Temple and Schur bounds for Ni₃Cu as a triangle with a dangling site

Sites 1, 2, 4 are Ni²⁺ (s = 1); site 3 is Cu²⁺ (s = 1/2). H = Σ J Sᵢ·Sⱼ over 4 bonds (model values, cm⁻¹):
J = 60 on 2–3
J = 40 on 1–3
J = 20 on 3–4
J = 9 on 1–2
Bound E(S), the lowest energy of total spin S, and find the ground state's spin.

Bounds are rounded outwards (lower ones down, upper ones up), and the squared elements w and the terms of Schur's sum are rounded up. Errors and differences come from the printed numbers.

With S(…) summing spins, H is H₀ = 9 S₁·S₂ + 40 S(1,2,4)·S₃ plus V = 20 S₂·S₃ − 20 S₃·S₄. If S(1,2) and S(1,2,4) have spins a and b, H₀ has Kambe's levels ε = 4.5 a(a+1) − 20 b(b+1) + 20 S(S+1) − 33. Piece by piece,
  20 S₂·S₃ ≥ −20×(1/2)×(1 + 1) = −20
  −20 S₃·S₄ ≥ −20×(1/2)×1 = −10
So V ≥ −20 − 10 = −30.

By Weyl, a sector's nth level is at least its nth ε − 30; ρ is this bound for n = 2. Its first Kambe state has ⟨H⟩ = η ≥ E, where each bond of V adds J × projection factors × the dot product of the groups it joins. V's squared elements w to other states follow from 6j symbols, and only nonzero ones are listed. Temple gives E ≥ η − Σw/(ρ − η) if η < ρ. The Schur complement gives E ≥ L if L < ρ and Σ w/(ε − 30 − L) ≤ η − L.

S = 5/2, 3 multiplets: (a, b) = (2, 3) at ε = −71, (1, 2) at 31, (2, 2) at 49.
  η = −71 + 20×(1/3)×(−2) − 20×(1/3)×(−2) = −71, and ρ = 1.
  To (1, 2) at 31: w = 20²×7/24 < 116.7
  To (2, 2) at 49: w = (20 + 2×20)²×7/72 = 350
  Temple: E ≥ −71 − 466.7/72 ≥ −77.49.
  Schur: L = −76.19 works, as 116.7/77.19 + 350/95.19 ≤ 1.512 + 3.677 = 5.189 ≤ 5.19.

S = 3/2, 5 multiplets: (a, b) = (1, 2) at ε = −69, (2, 2) at −51, (0, 1) at 2, (1, 1) at 11, …
  η = −69 + 20×(1/4)×(−3/2) − 20×(1/2)×(−3/2) = −61.5, and ρ = −81.
  To (2, 2) at −51: w = 20²×3/64 = 18.75
  To (0, 1) at 2: w = 20²×5/12 < 166.7
  To (1, 1) at 11: w = (20 + 2×20)²×5/64 = 281.25
  To (2, 1) at 29: w = 20²×1/192 < 2.084
  Temple fails, as η ≥ ρ.
  Schur: L = −82.41 works, as 18.75/1.41 + 166.7/54.41 + 281.25/63.41 + 2.084/81.41 ≤ 13.298 + 3.064 + 4.436 + 0.026 = 20.824 ≤ 20.91.

S = 1/2, 4 multiplets: (a, b) = (0, 1) at ε = −58, (1, 1) at −49, (2, 1) at −31, (1, 0) at −9.
  η = −58 + 0 − 20×(−1) = −38, and ρ = −79.
  To (1, 1) at −49: w = 20²×1/3 < 133.4
  To (1, 0) at −9: w = 20²×1/6 < 66.67
  Temple fails, as η ≥ ρ.
  Schur: L = −82.14 works, as 133.4/3.14 + 66.67/43.14 ≤ 42.485 + 1.546 = 44.031 ≤ 44.14.

Diagonalization certifies −74.962 ≤ E(5/2) ≤ −74.961. Errors from that upper end, relative to η − E ≈ −71 + 74.961 = 3.961, with Schur and Ritz keeping the lowest Kambe states exactly:
  Weyl: ≥ −101 (657%)
  Temple: ≥ −77.49 (64%)
  1 state: ≥ −76.19 (31%), ≤ −71 (100%)
  2 states: ≥ −75.96 (25%), ≤ −72.18 (70%)
With the true second level, about 27.17, in place of ρ, Temple's formula would give −71 − 466.7/98.17 ≈ −75.75, an error of 20%.

For other spins Weyl gives E(7/2) ≥ 39 from (2, 3). That leaves S = 1/2, 3/2 and 5/2 open. With every sector diagonalized, E(5/2) ≤ −74.961 and any other spin has E ≥ −69.398, so 5/2 is lowest, by at least 5.563 cm⁻¹.